The critical coupling of a well with an algebraic tail in two dimensions

(a) A particle in two dimensions has H = p² − λv, with ħ = 1, v = y²(1 + y²/2) and y = 1/(1 + r²). Enclose the coupling λ₁ above which it has a negative level with angular momentum ℓ = 1.
(b) As in (a), with ℓ = 3.

Bounds are rounded outwards (lower ones down, upper ones up). Gaps and percentages come from the rounded numbers as printed.

(a) Writing ψ = re^(iθ)f(r) makes f a radial function in 4 dimensions, with ∇²f = f″ + 3f′/r and weight r³. Below, f, g, h and both sides of the rule for −∇² carry an unwritten factor y, which gives the zero-energy decay. Let G invert f ↦ −∇²f; here −∇² takes yⁿ to (4n + 4)[(n + 2)yⁿ⁺² − nyⁿ⁺¹]. Then 1/λ₁ is the top eigenvalue of the positive Birman–Schwinger operator K = Gv. The trace of K is ∫rv dr/2 = 7/24, so λ₁ ≥ 24/7 > 3.4285.

For f > 0 and g = Kf, −∇²g = vf, so Barta's inequality and the Rayleigh quotient of g give inf f/g ≤ λ₁ ≤ ∫vfg/∫vg². Integrals use ∫yⁿ⁺¹/∫yⁿ = n/(n + 2) with that factor squared and the weight, in units of ∫y².

With f = 1, vf = y² + y⁴/2 and g = (1/96)h, where h = 13 + y + y².
  (13 + y + y²)(f/g − 32/5) = 64/5 − 32y/5 − 32y²/5 = (1 − y)(64/5 + 32y/5) ≥ 0
  ∫vfh = 13 + 1/2 + 9/4 + 1/10 + 1/14 = 2229/140
  ∫vh² = 169 + 13 + 669/20 + 3 + 29/14 + 3/28 + 1/24 = 185363/840
So λ₁ ≥ 32/5 = 6.4 and λ₁ ≤ 96·(2229/140)/(185363/840) < 6.9265.

So 6.4000 ≤ λ₁ ≤ 6.9265, a gap of 7.6% of λ₁ itself. Numerically (uncertified) λ₁ ≈ 6.92253. On the same scale the lower bounds 3.4285 and 6.4000 miss it by 50% and 7.5%, and the upper by 0.057%.

(b) Writing ψ = r³e^(3iθ)f(r) makes f a radial function in 8 dimensions, with ∇²f = f″ + 7f′/r and weight r⁷. Below, f, g, h and both sides of the rule for −∇² carry an unwritten factor y³, which gives the zero-energy decay. Let G invert f ↦ −∇²f; here −∇² takes yⁿ to (4n + 12)[(n + 4)yⁿ⁺² − nyⁿ⁺¹]. The trace of K is ∫rv dr/6 = 7/72, so λ₁ ≥ 72/7 > 10.28.

Integrals use ∫yⁿ⁺¹/∫yⁿ = (n + 2)/(n + 6) with that factor squared and the weight, in units of ∫y².

With f = 1, vf = y² + y⁴/2 and g = (1/1440)h, where h = 31 + 3y + 6y².
  (31 + 3y + 6y²)(f/g − 36) = 324 − 108y − 216y² = (1 − y)(324 + 216y) ≥ 0
  ∫vfh = 31 + 3/2 + 215/36 + 1/4 + 7/22 = 3865/99
  ∫vh² = 961 + 93 + 8615/36 + 43/2 + 1057/44 + 14/11 + 126/143 = 1725844/1287
So λ₁ ≥ 36 and λ₁ ≤ 1440·(3865/99)/(1725844/1287) < 41.93.

So 36.00 ≤ λ₁ ≤ 41.93, a gap of 14% of λ₁ itself. Numerically (uncertified) λ₁ ≈ 41.792. On the same scale the lower bounds 10.28 and 36.00 miss it by 75% and 14%, and the upper by 0.33%.